An electron and a repulsive charge in a hard sphere with an electric field

In atomic units and without spin, H = ½p² + 1/r + 10z in the continuum ball r < 1, with ψ = 0 at its wall. Enclose E, the lowest level with L_z = 1. Levels are counted within that sector.

Bounds are rounded outwards (lower ones and floors down, upper ones up). Gaps come from the printed numbers.

Split off U = 10z, which is at least −10 in the ball. The rest separates, and local energies bound its first levels:
level | orbital | at least | with U = −10
1 | 2p | 11.92 | 1.92
2 | 3d | 18.23 | 8.23
3 | 4f | 25.92 | 15.92
4 | 3p | 32.17 | 22.17

Try f = r(1 − r)Y(1, 1), where Y(ℓ, m) are normalized spherical harmonics with Condon–Shortley signs.
  zY(1, 1) = r[(√5/5)Y(2, 1)], and ⟨r⟩ = 5/8.
With ⟨½p²⟩ = 21/2 and ⟨1/r⟩ = 7/4, E ≤ 10.5 + 1.75 ≤ 12.25, and the variance is 36.77. Temple's bound E ≥ ⟨H⟩ − variance/(ρ − ⟨H⟩) needs a floor ρ under level 2 but above ⟨H⟩, and 8.23 is too low.

To raise it, replace U by sU − 10(1 − s), so that every level rises with s. A floor ρ for one level then stays valid at larger s. There, each negative root of (H − ρ)v = μ(H − ρ)²v in a basis gives a floor ρ + 1/μ for one of the levels below (Lehmann). With 105 polynomials, and each s chosen beforehand from their Ritz values:
s | floor used | new floors, from level 1 | seconds, given the matrices
0.6 | 22.17 for level 4 | 7.49, 14.15, 21.91 | 0.005
1 | 21.91 for level 3 | 10.78, 17.99 | 0.004
With ρ = 17.99 as the floor for level 2, the single function f gives about 12.250 − 36.77/5.74, so E ≥ 5.8. Four orthogonal functions, each normalized, do better:
function | row of H | row of H² | coefficient
r(1 − r)Y(1, 1) | 12.250, 2.887, 0, 0 | 186.83, 95.26, 29.25, 9.85 | 10
r²(1 − r)Y(2, 1) | 2.887, 19.500, 6.152, 3.411 | 95.26, 528.22, 805.61, 173.55 | −7
r²(1 − r)(r − 7/10)Y(2, 1) | 0, 6.152, 50.024, 1.234 | 29.25, 805.61, 4165.61, 154.61 | 1
r³(1 − r)Y(3, 1) | 0, 3.411, 1.234, 28.875 | 9.85, 173.55, 154.61, 1231.03 | 1
That mixture has ⟨H⟩ ≈ 1723.805/151 ≈ 11.416, ⟨H²⟩ ≈ 24009/151 ≈ 159.00 and variance 28.7, so 7.0 ≤ E ≤ 11.5.

Lehmann's lower bound is Temple's for the best mixture. Here it and Ritz's upper bound use polynomials in r, x, y and z that vanish at the wall, and Δ ≈ 7.21 is the distance to level 2.
degree | functions | Lehmann from 17.99 | Ritz | gap/Δ | seconds, given the matrices
2 | 1 | 5.8 | 12.3 | 0.90 | 0.003
3 | 3 | 9.6 | 11.2 | 0.22 | 0.004
4 | 6 | 10.723 | 10.818 | 0.013 | 0.004
5 | 10 | 10.769 | 10.784 | 0.0021 | 0.003
6 | 15 | 10.78082 | 10.78159 | 1.1e-4 | 0.004
8 | 28 | 10.7814223 | 10.7814309 | 1.2e-6 | 0.004
10 | 45 | 10.7814306629 | 10.7814306701 | 1.0e-9 | 0.005
The first floor, 8.23, is below E itself.

The best function has ⟨z⟩ ≈ −0.217 (f has 0), and its largest weights are 0.8481 on Y(1, 1), 0.1448 on Y(2, 1), 0.0069 on Y(3, 1), 1.5e-4 on Y(4, 1) and 1.6e-6 on Y(5, 1) (uncertified).

Scaling the applied field:
factor | steps in s | level 2's floor before | after | lower | upper
0.1 | 1 | 17.23 | 18.23 | 11.9144 | 11.9145
0.3 | 1 | 15.23 | 18.21 | 11.8179 | 11.8180
0.7 | 1 | 11.23 | 18.12 | 11.3494 | 11.3495
1 | 2 | 8.23 | 17.99 | 10.7814 | 10.7815
1.3 | 2 | 5.23 | 17.78 | 10.0552 | 10.0553